Josephson array at offset charge 1/3 on the simple cubic lattice: moment bootstrap

On the infinite simple cubic lattice, each site has a phase θ and an integer charge n = −i∂/∂θ. A site has 6 neighbours. With ν = n − 1/3 and θ_ij = θ_i − θ_j,
H = ½ Σ ν_i² − 0.2 Σ_⟨ij⟩ cos θ_ij.
Bound the ground-state energy per site, e.

Bounds and proved ranges are rounded outwards (lower ends down, upper ends up). Gaps come from the rounded bounds.

A first lower bound is an uncertainty relation. Let C + iS = 0.2 Σ_j exp i(θ − θ_j) around a site, so that C² + S² ≤ 1.44. For A = ν − i(1/2)S, A†A ≥ 0 reads ν² ≥ ½C − ¼S². A site's energy is at least ½ν² − ½C ≥ (1/8)C² − ¼C − 0.18, so e ≥ −0.305. Using instead ν² ≥ 1/9 and C ≤ 1.2 gives −49/90.

Trial states give the upper bounds −0.1164 from a mean-field product with ⟨n⟩ = 0.33 and |⟨exp iθ⟩| = 0.72; −0.1195 from a product of clusters of 4 sites.

The bootstrap works with the moments of a large periodic lattice's ground state, which stays a ground state when averaged over the space group, complex conjugation and the global phase. Let 1 be a neighbour of site 0, with a prime for another such neighbour, and average over the choices. Products are Weyl-ordered. Then
e = ½⟨ν²⟩ − 0.6⟨cos(θ₀ − θ₁)⟩.
Minimizing this under constraints that the ground state obeys gives a lower bound. For any operators O, the matrix ⟨O†O′⟩ is positive (positivity), and ⟨[H, O]⟩ = 0 (stationarity). As no O can lower the energy, the matrix G(O, O′) = ½⟨O†[H, O′] + O′†[H, O]⟩ is positive too (stability). For example,
⟨[H, ν₀ exp i(θ₀ − θ₁)]⟩ = −0.1 − ½⟨cos(θ₁ − θ₁′)⟩ − ⟨ν₀ν₁ cos(θ₀ − θ₁)⟩ + ⟨ν₀² cos(θ₀ − θ₁)⟩ + 0.1⟨cos(2θ₀ − 2θ₁)⟩ + ½⟨cos(2θ₀ − θ₁ − θ₁′)⟩ = 0
G(exp(iθ), exp(iθ)) = 1/2 + ⟨ν⟩
G(exp(−iθ), exp(−iθ)) = 1/2 − ⟨ν⟩
G(exp i(θ₀ − θ₁), exp i(θ₀ − θ₁)) = 1

The first rung is positivity for the operators 1, ν₀, and ν_j and exp ±iθ_0j for the 6 neighbours j of site 0. Later rungs add stationarity and stability, which grow with the moments in use, and these groups of operators (not counting any that the first rung has):
phases (25 operators): exp iθ within two steps
far (78 operators): ν and exp iθ_ij on bonds with an end within one step
two-step (66 operators): exp iθ_ik for two-step paths ijk that contain site 0
doubles (102 operators): exp 2iθ_ij on bonds at site 0, and exp ±i(θ_ji + θ_jk) for paths ijk that contain site 0
kicks (76 operators): exp iθ_i times 1, ν_i, ν_j or exp iθ_ij, and adjoints, on the same bonds
currents (24 operators): ν_i exp ±iθ_ij there
integers: ⟨O†N(N − 1)O′⟩ is positive for phase factors O, as N = n₀ or n₀ + n_j is a whole number
Each dual certificate is checked in interval arithmetic. Its residual is controlled by a priori bounds from ⟨ν²⟩ ≤ 1.4, which holds because e is at most the energy of n = 0.

Each row keeps the earlier constraints. Where there was a choice, the first column shows the gap that each candidate would leave, and the best was taken. Gaps to −0.1195 are relative to the best trial state's gain over the state n = 0, which is 1/18 + 0.1195 ≈ 0.1751.
gap if added | added | moments | largest matrix | e ≥ | gap | seconds (other candidates excluded)
– | first rung | 14 | 20 | −0.2396 | 69% | 0.01
phases 69%, far 63%, two-step 50%, doubles 43%, kicks 34%, currents 34%, integers 69%, stationarity 69%, stability 69% | kicks | 48 | 38 | −0.1786 | 34% | 0.04
phases 34%, far 34%, two-step 33%, doubles 34%, currents 34%, integers 33%, stationarity 33%, stability 34% | integers | 82 | 38 | −0.1769 | 33% | 0.07
phases 33%, far 32%, two-step 32%, doubles 33%, currents 30%, stationarity 33%, stability 33% | currents | 84 | 44 | −0.1717 | 30% | 0.06
phases 30%, far 24%, two-step 23%, doubles 27%, stationarity 28%, stability 30% | two-step | 318 | 110 | −0.1590 | 23% | 0.3
phases 23%, far 20%, doubles 21%, stationarity 22%, stability 23% | far | 440 | 188 | −0.1549 | 20% | 1
phases 20%, doubles 19%, stationarity 19%, stability 20% | doubles | 719 | 290 | −0.1523 | 19% | 6
phases 19%, stationarity 18%, stability 19% | stationarity | 719 | 290 | −0.1509 | 18% | 7
phases 18%, stability 18% | phases | 719 | 290 | −0.1509 | 18% | 8
– | stability | 782 | 290 | −0.1509 | 18% | 6
The last rung has 35 stationarity equations. Its gap is 27% without currents, 21% without integers, 20% without far, 20% without two-step, 19% without doubles, 19% without stationarity and still 18% without any one of phases, stability or kicks.

Some optimal moments of the first and last rungs follow. They are uncertified, and quantities at an optimum use their unrounded values. Extremizing a moment on the last rung, with the energy held below the best trial state's, proves a range for it. A dash marks a first-rung moment that isn't in e, or a range that wasn't calculated.
moment | first rung | last rung | proved range
⟨ν⟩ | – | −0.02 | −0.16 to 0.17
⟨ν²⟩ | 0.23 | 0.37 | 0.28 to 0.50
⟨cos(θ₀ − θ₁)⟩ | 0.59 | 0.56 | 0.43 to 0.62
⟨ν₀ν₁⟩ | – | −0.048 | –
⟨cos(2θ₀ − 2θ₁)⟩ | – | 0.093 | –
The mean charge ⟨n⟩ = ⟨ν⟩ + 1/3 is strictly between 0 and 1, which excludes a Mott insulator of integer filling. In all, −0.1509 ≤ e ≤ −0.1195. Fitted to the last rung's moments, the operator A ≈ ν₀ + 0.024 − 0.23i Σ_j sin θ_0j + 0.047i Σ_j sin 2θ_0j has ⟨A†A⟩ = 0.012 before rounding, against 0.37 for its first term alone, so its square is a nearly tight constraint.

With kicks, integers, currents, two-step and far added, at other Josephson couplings:
factor | e ≥ | trial state's e | ⟨ν⟩
1/4 | 0.0470 | 0.0519 | −0.34 to −0.10
1/2 | −0.004 | 0.017 | −0.32 to 0.16
2 | −0.534 | −0.496 | −0.28 to 0.28
4 | −1.419 | −1.361 | −0.34 to 0.34